Order of two Bloch levels at Z in a tetragonal lattice with space group P4/n

A particle in the infinite continuum has H = −∇² + V, with

V = 0.6 C₁ − 0.4 C₂ − 0.2 C₃
C₁ = cos z
C₂ = sin x sin z + sin y sin z
C₃ = sin(2x − y) sin z − sin(x + 2y) sin z

The coordinates are the phases bᵢ·r of the cell's reciprocal basis, so ∇² = ∂x² + ∂y² + 0.75∂z², with energies in units of ħ²b₁²/2m. Reciprocal vectors G = (h, j, l) have integer entries, and |G|² = h² + j² + 0.75l².

At Bloch vector k = (0, 0, 1/2), sector A is even under (x, y, z) → (−y + π, x, z), and odd under (−x, −y, −z). Sector B is even under (−x, −y, −z) and (−y, x + π, −z). Bound their lowest levels, E_A and E_B, and Δ = E_B − E_A.

Bounds are rounded outwards (lower ones down, upper ones up). Percentages, and bounds on Δ for this V, come from the printed numbers.

Term by term V ≥ −(0.6×1 + 0.4×2 + 0.2×2) = −1.8, and subdividing the cell proves V ≥ v = −1.35.

Sector A has symmetrized waves of kinetic energy 0.1875, 1.1875, 1.6875, …, of which nine are needed.

function | kinetic energy t | mean square
f₁ = sin(z/2) | 0.1875 | 1/2
f₂ = sin x cos(z/2) + sin y cos(z/2) | 1.1875 | 1/2
f₃ = sin(3z/2) | 1.6875 | 1/2
f₄ = sin x cos(3z/2) + sin y cos(3z/2) | 2.6875 | 1/2
f₅ = sin(5z/2) | 4.6875 | 1/2
f₆ = sin(2x − y) cos(z/2) − sin(x + 2y) cos(z/2) | 5.1875 | 1/2
f₇ = sin x cos(5z/2) + sin y cos(5z/2) | 5.6875 | 1/2
f₈ = sin(2x − y) cos(3z/2) − sin(x + 2y) cos(3z/2) | 6.6875 | 1/2
f₉ = sin(2x − y) cos(5z/2) − sin(x + 2y) cos(5z/2) | 9.6875 | 1/2

C₁f₁ = −(1/2) f₁ + (1/2) f₃
C₂f₁ = (1/2) f₂ − (1/2) f₄
C₃f₁ = (1/2) f₆ − (1/2) f₈
Vf₁ = −0.3 f₁ − 0.2 f₂ + 0.3 f₃ + 0.2 f₄ − 0.1 f₆ + 0.1 f₈
C₁f₃ = (1/2) f₁ + (1/2) f₅
C₂f₃ = (1/2) f₂ − (1/2) f₇
C₃f₃ = (1/2) f₆ − (1/2) f₉
Vf₃ = 0.3 f₁ − 0.2 f₂ + 0.3 f₅ − 0.1 f₆ + 0.2 f₇ + 0.1 f₉

So f₁ has energy θ = 0.1875 − 0.3 = −0.1125, and squared couplings (after normalization) w₂ = 0.2² = 0.04, w₃ = 0.3² = 0.09, w₄ = 0.2² = 0.04, w₆ = 0.1² = 0.01 and w₈ = 0.1² = 0.01. Orthogonal to f₁ and f₃, H ≥ t + v ≥ 1.1875 − 1.35 = −0.1625. So E = −0.354 is a lower bound if the Schur complement of H − E on f₁ and f₃ is nonnegative. Each other function lowers that by at most the product of its couplings over t + v − E, which leaves 1/2 × [[a, b], [b, c]], with
a = 0.2415 − 0.04/0.1915 − 0.04/1.6915 − 0.01/4.1915 − 0.01/5.6915 ≥ 0.0048
c = 2.0415 − 0.04/0.1915 − 0.09/3.6915 − 0.01/4.1915 − 0.04/4.6915 − 0.01/8.6915 ≥ 1.7961
|b| = |0.3 − 0.04/0.1915 − 0.01/4.1915| ≤ 0.0888
As a > 0 and ac ≥ b², E_A ≥ −0.354. From above, f₁ + u f₃ has energy (−0.1125 + 0.6 u + 1.6875 u²)/(1 + u²), and u = −0.16 gives E_A ≤ −0.161.

Sector B starts at t = 0.1875, 1.1875, 1.6875, …, of which nine are needed.

function | t | mean square
g₁ = cos(z/2) | 0.1875 | 1/2
g₂ = sin x sin(z/2) + sin y sin(z/2) | 1.1875 | 1/2
g₃ = cos(3z/2) | 1.6875 | 1/2
g₄ = sin x sin(3z/2) + sin y sin(3z/2) | 2.6875 | 1/2
g₅ = cos(5z/2) | 4.6875 | 1/2
g₆ = sin(2x − y) sin(z/2) − sin(x + 2y) sin(z/2) | 5.1875 | 1/2
g₇ = sin x sin(5z/2) + sin y sin(5z/2) | 5.6875 | 1/2
g₈ = sin(2x − y) sin(3z/2) − sin(x + 2y) sin(3z/2) | 6.6875 | 1/2
g₉ = sin(2x − y) sin(5z/2) − sin(x + 2y) sin(5z/2) | 9.6875 | 1/2

C₁g₁ = (1/2) g₁ + (1/2) g₃
C₂g₁ = (1/2) g₂ + (1/2) g₄
C₃g₁ = (1/2) g₆ + (1/2) g₈
Vg₁ = 0.3 g₁ − 0.2 g₂ + 0.3 g₃ − 0.2 g₄ − 0.1 g₆ − 0.1 g₈
C₁g₃ = (1/2) g₁ + (1/2) g₅
C₂g₃ = −(1/2) g₂ + (1/2) g₇
C₃g₃ = −(1/2) g₆ + (1/2) g₉
Vg₃ = 0.3 g₁ + 0.2 g₂ + 0.3 g₅ + 0.1 g₆ − 0.2 g₇ − 0.1 g₉

Here θ = 0.1875 + 0.3 = 0.4875, and w₂ = 0.2² = 0.04, w₃ = 0.3² = 0.09, w₄ = 0.2² = 0.04, w₆ = 0.1² = 0.01 and w₈ = 0.1² = 0.01. Keeping g₁ and g₃, with E = −0.264 below 1.1875 − 1.35:
a = 0.7515 − 0.04/0.1015 − 0.04/1.6015 − 0.01/4.1015 − 0.01/5.6015 ≥ 0.3282
c = 1.9515 − 0.04/0.1015 − 0.09/3.6015 − 0.01/4.1015 − 0.04/4.6015 − 0.01/8.6015 ≥ 1.5201
|b| = |0.3 + 0.04/0.1015 + 0.01/4.1015| ≤ 0.6966
As a > 0 and ac ≥ b², E_B ≥ −0.264. From above, g₁ + u g₃ has energy (0.4875 + 0.6 u + 1.6875 u²)/(1 + u²), and u = −0.24 gives E_B ≤ 0.417.

So far −0.103 ≤ Δ ≤ 0.771, which leaves the order open. Now let P project on a sector's n functions of least kinetic energy, listed above or not. Ritz's upper bound ignores the rest. Schur's lower bound keeps the couplings to them, but lowers V to −1.35 among them. Aronszajn's lowers W = V + 1.35 ≥ 0 to WP(PWP)⁻¹PW, and also bounds the second level, which Temple's inequality needs.

sector | n | Ritz (upper) | Schur | Aronszajn | Temple | (upper − best lower)/splitting | time
A | 1 | −0.11 | −0.42 | −0.38 | −2.85 | 55% | 5 ms
A | 3 | −0.177 | −0.218 | −0.215 | −0.255 | 7.7% | 4 ms
A | 7 | −0.1975 | −0.2024 | −0.2023 | −0.2141 | 0.97% | 5 ms
A | 16 | −0.20126 | −0.20138 | −0.20138 | −0.20196 | 0.024% | 5 ms
A | 36 | −0.2013560 | −0.2013596 | −0.2013595 | −0.2013911 | 0.00071% | 8 ms
B | 1 | 0.49 | −0.24 | −0.21 | no bound | 141% | 4 ms
B | 3 | 0.314 | 0.274 | 0.278 | 0.128 | 7.3% | 4 ms
B | 7 | 0.3016 | 0.2911 | 0.2916 | 0.2258 | 2.0% | 4 ms
B | 16 | 0.29408 | 0.29366 | 0.29367 | 0.28782 | 0.083% | 5 ms
B | 36 | 0.2937162 | 0.2937131 | 0.2937131 | 0.2936344 | 0.00063% | 8 ms

Hence 0.4950691 ≤ Δ ≤ 0.4950757, and A is lower. Among all the levels at this k (uncertified), E_A is band 1 and E_B is band 2.

First-order perturbation theory gives Δ = 0.6. Second order gives −0.1125 − 0.04/1 − 0.09/1.5 − 0.04/2.5 − 0.01/5 − 0.01/6.5 ≈ −0.232 for A, which is provably too low, by about 6.2% of |Δ|. For B it gives 0.4875 − 0.04/1 − 0.09/1.5 − 0.04/2.5 − 0.01/5 − 0.01/6.5 ≈ 0.368, which is provably too high, by about 15% of |Δ|.

By Hellmann–Feynman, ⟨C⟩ is a level's slope in that term's amplitude. The means in the converged states are uncertified, and the last column is proved.

term | mean in f₁ | in state A | in g₁ | in state B | Δ without the term
C₁ | −1/2 | −0.62 | 1/2 | 0.08 | [−0.000001, 0.000001]
C₂ | 0 | 0.19 | 0 | 0.54 | [0.575, 0.576]
C₃ | 0 | 0.03 | 0 | 0.07 | [0.500, 0.501]